The transverse-field Ising model on a ring of 12, at Γ = 1

With Pauli matrices on 12 sites, H = C − Γ Σ Xᵢ and C = Σ J ZᵢZⱼ over 12 bonds:
J = 1 on 1–2, 1–12, 2–3, 3–4, 4–5, 5–6, 6–7, 7–8, 8–9, 9–10, 10–11, 11–12
Bound the lowest energy E₀.

Bounds are rounded outwards (lower ones down, upper ones up), and the values g(b) are rounded down before they are summed. Errors come from the printed bounds.

C is least, −12, in 2 configurations, such as {1,3,5,7,9,11} down. So −12 − 12×1 = −24 ≤ E₀ ≤ −12. Give each site half of its bonds' energy, of size at most ½Σ|J|. Xᵢ anticommutes with that, so E₀ ≥ −12×√(1² + 1²) ≥ −16.971.

No off-diagonal element is positive, so E₀ ≥ min Hψ/ψ over configurations, for any ψ > 0 (Barta). Take ψ = r^(C/2) with r = 0.644. If flipping site i raises C by 2bᵢ, then Hψ/ψ = Σ g(bᵢ) with g(b) = −b/2 − 0.644ᵇ, which is at least −1.415 at b = 2, −1 at 0, −1.412 at −2. The worst configuration at each value of C:
C | configurations | down spins of the worst | Hψ/ψ
−12 | 2 | {1,3,5,7,9,11} | 12g(2) ≥ −16.98
−8 | 132 | {1,3,5,7,9} | 9g(2) + 2g(0) + g(−2) ≥ −16.147
−4 | 990 | {1,3,5,7} | 7g(2) + 2g(0) + 3g(−2) ≥ −16.141
0 | 1848 | {1,3,5} | 5g(2) + 2g(0) + 5g(−2) ≥ −16.135
4 | 990 | {1,3} | 3g(2) + 2g(0) + 7g(−2) ≥ −16.129
8 | 132 | {1} | g(2) + 2g(0) + 9g(−2) ≥ −16.123
12 | 2 | {} | 12g(−2) ≥ −16.944
So Barta's bound is E₀ ≥ −16.98.

The eigenvector certifies −15.32260 ≤ E₀ ≤ −15.32259. It has mean X ≈ 0.64, and weight ≈ 0.27 on the 2 minima of C. Optimized Barta and Rayleigh bounds, with sizes counted after symmetry, and errors from that upper end relative to the 3.32259 that it gains below −12:
  log ψ ∝ C (1 parameter): −16.971 (50%) and −15.002 (9.6%)
  + ZᵢZⱼ at distance 2 (2 parameters): −16.001 (20%) and −15.204 (3.6%)
  + all ZᵢZⱼ (6 parameters): −15.605 (8.5%) and −15.302 (0.62%)
Minimizing ⟨H⟩ subject only to ⟨O†O⟩ ≥ 0 needs no enumeration. It gives −15.728 (12%; 19 moments) with O spanned by 1 and single Paulis, −15.728 (12%; 29 moments) with bond ZZ too and −15.401 (2.4%; 124 moments, 0.3 s) with all bond strings.

The two simple lower bounds at other fields, each retuned:
Γ | anticommutation ≥ | r | Barta ≥ | E₀ ≤
0.25 | −12.37 | 0.351 | −12.37 | −12.18
3 | −37.95 | 0.849 | −37.95 | −37.00
10 | −120.60 | 0.9513 | −120.61 | −120.30